Replacing the long-range repulsion in a C₁₁H₁₁ radical with one square by a short-range lower bound

The molecule is C₁₁H₁₁, with the SMILES [CH2]C1=CC(C=C)=C1C=CC=C. Its 11 carbons, numbered in that order, have one π orbital each, and the 11 bonds are 1–2–3–4–5–6, 7–8–9–10–11, 2–7 and 4–7. The Hamiltonian is H = −t Σ hᵢⱼ + U Σ nᵢ↑nᵢ↓ + Σ Vᵢⱼ(nᵢ − 1)(nⱼ − 1), where hᵢⱼ = Σσ (c†ᵢσ cⱼσ + h.c.) hops along a bond. Here t = 2.4 eV and U = 8 eV. The geometry is idealized as flat, with bonds of 1.4 Å, regular rings, radial bonds from the rings and 120° angles in the chains; 7–4–5–6, 4–7–8–9, 7–8–9–10 and 8–9–10–11 are trans. The last sum has each pair of atoms once. At r Å apart, Vᵢⱼ is the screened form U/(2√(1 + 0.6117r²)) rounded to 0.01 eV, which at the shortest distances gives 2.70 eV at 1.40 Å, 2.17 eV at 1.98 Å and 1.87 eV at 2.42 Å.

E₀ is the lowest energy of this finite Pariser–Parr–Pople model with 11 π electrons. How much of the repulsion can a short-range model keep, while staying below it as an operator?

Bounds are rounded outwards (lower ones down, upper ones up), and the uniform repulsion W is rounded down. Errors come from the printed numbers.

Up to one-body terms the repulsion is ½Σᵢⱼ Vᵢⱼnᵢnⱼ, with Vᵢᵢ = U. Some of its rows are:
atom 1: 8.00, 2.70, 1.77, 1.42, 1.03, 0.89, 1.77, 1.42, 1.44, 1.06, 0.96
atom 2: 2.70, 8.00, 2.70, 2.17, 1.42, 1.15, 2.70, 1.77, 1.53, 1.09, 0.92
atom 3: 1.77, 2.70, 8.00, 2.70, 1.77, 1.53, 2.17, 1.42, 1.15, 0.89, 0.76
atom 4: 1.42, 2.17, 2.70, 8.00, 2.70, 1.87, 2.70, 1.77, 1.28, 0.99, 0.81
atom 5: 1.03, 1.42, 1.77, 2.70, 8.00, 2.70, 1.77, 1.42, 1.04, 0.87, 0.71
atom 6: 0.89, 1.15, 1.53, 1.87, 2.70, 8.00, 1.28, 1.04, 0.82, 0.70, 0.60

Put xᵢ = nᵢ − 1, so that Σxᵢ = 0; all eigenvalues below are on such neutral vectors. If V − W is positive semidefinite on them, dropping ½x·(V − W)x can only lower the energy. This is Onsager's argument, and it leaves the repulsion W and a one-body potential. The simpler model's ground state, tried in the full H, also gives an upper bound. A uniform on-site W can be as large as V's least eigenvalue, 4.579 eV, whose charge pattern is (0.13, −0.44, 0.32, −0.48, 0.24, −0.10, 0.54, −0.28, 0.11, −0.03, −0.01). With W = 4.57 eV, the dropped term's mean in H's numerical ground state is spread over V's eigenvectors as follows.

eigenvalue v | ⟨x²⟩ along it | ½(v − 4.57)⟨x²⟩
4.579 | 0.5281 | 0.002
4.880 | 0.5129 | 0.079
4.919 | 0.4868 | 0.085
5.119 | 0.4460 | 0.122
5.442 | 0.4215 | 0.184
5.671 | 0.3357 | 0.185
6.467 | 0.2149 | 0.204
7.324 | 0.1648 | 0.227
8.738 | 0.0835 | 0.174
10.968 | 0.0515 | 0.165

A small semidefinite program then chooses, for each of three ranges, a W that is positive semidefinite on neutral vectors and makes that mean nearly least, and V − W ⪰ 0 is checked exactly after rounding. The table has each entry where some W isn't 0.

atom or pair | V | W on-site | W up to one bond | W up to two bonds
1 | 8.00 | 5.88 | 6.14 | 6.49
2 | 8.00 | 4.04 | 5.44 | 6.07
3 | 8.00 | 5.05 | 5.52 | 6.09
4 | 8.00 | 4.36 | 5.17 | 6.01
5 | 8.00 | 4.43 | 5.77 | 6.11
6 | 8.00 | 5.58 | 6.26 | 6.69
7 | 8.00 | 4.47 | 5.14 | 6.03
8 | 8.00 | 4.85 | 5.44 | 5.95
9 | 8.00 | 4.84 | 5.21 | 6.08
10 | 8.00 | 4.51 | 5.84 | 6.47
11 | 8.00 | 5.68 | 6.50 | 6.70
1–2 | 2.70 | 0 | 0.70 | 1.07
2–3 | 2.70 | 0 | 0.36 | 1.03
2–7 | 2.70 | 0 | 0.27 | 0.91
3–4 | 2.70 | 0 | 0.33 | 0.77
4–5 | 2.70 | 0 | 0.43 | 0.88
4–7 | 2.70 | 0 | 0.24 | 0.87
5–6 | 2.70 | 0 | 0.81 | 1.19
7–8 | 2.70 | 0 | 0.39 | 0.82
8–9 | 2.70 | 0 | 0.30 | 0.83
9–10 | 2.70 | 0 | 0.32 | 1.06
10–11 | 2.70 | 0 | 1.03 | 1.36
1–3 | 1.77 | 0 | 0 | 0.43
1–7 | 1.77 | 0 | 0 | 0.32
2–4 | 2.17 | 0 | 0 | 0.39
2–8 | 1.77 | 0 | 0 | 0.09
3–5 | 1.77 | 0 | 0 | −0.03
3–7 | 2.17 | 0 | 0 | 0.47
4–6 | 1.87 | 0 | 0 | 0.34
4–8 | 1.77 | 0 | 0 | 0.21
5–7 | 1.77 | 0 | 0 | 0.13
7–9 | 1.87 | 0 | 0 | 0.24
8–10 | 1.87 | 0 | 0 | 0.30
9–11 | 1.87 | 0 | 0 | 0.43

Each interacting model's energy is certified by Barta's inequality in Lieb's cone of spin-reflection-positive states, in about 1 s. The best determinant found gives −18.095 eV, which is 1.950 eV above the last row's upper bound. Errors are measured from that bound, as shares of this correlation energy.

W | largest eigenvalue of V − W | dropped term's mean in H's state | Σ⟨nᵢ↑nᵢ↓⟩ in the simpler model | E₀ ≥ | E₀ ≤ | lower bound's error
none (Hartree) | 10.97 | 8.844 | 2.69 | −31.863 | −16.936 | 606%
uniform on-site | 6.40 | 1.427 | 1.81 | −21.601 | −19.897 | 80%
on-site | 6.11 | 1.025 | 1.74 | −21.156 | −19.947 | 57%
up to one bond | 4.34 | 0.481 | 1.69 | −20.551 | −20.017 | 26%
up to two bonds | 2.65 | 0.219 | 1.65 | −20.271 | −20.038 | 12%
all of V | 0.00 | 0.000 | 1.62 | −20.046 | −20.045 | –

Cutting V off in the fluctuations x, while keeping the one-body potential, isn't safe. Taking U alone or U and the bonds' Vᵢⱼ as W leaves least eigenvalues of −3.42 and −3.47 eV in V − W, and gives energies of about −16.421 and −19.853 eV, both above E₀.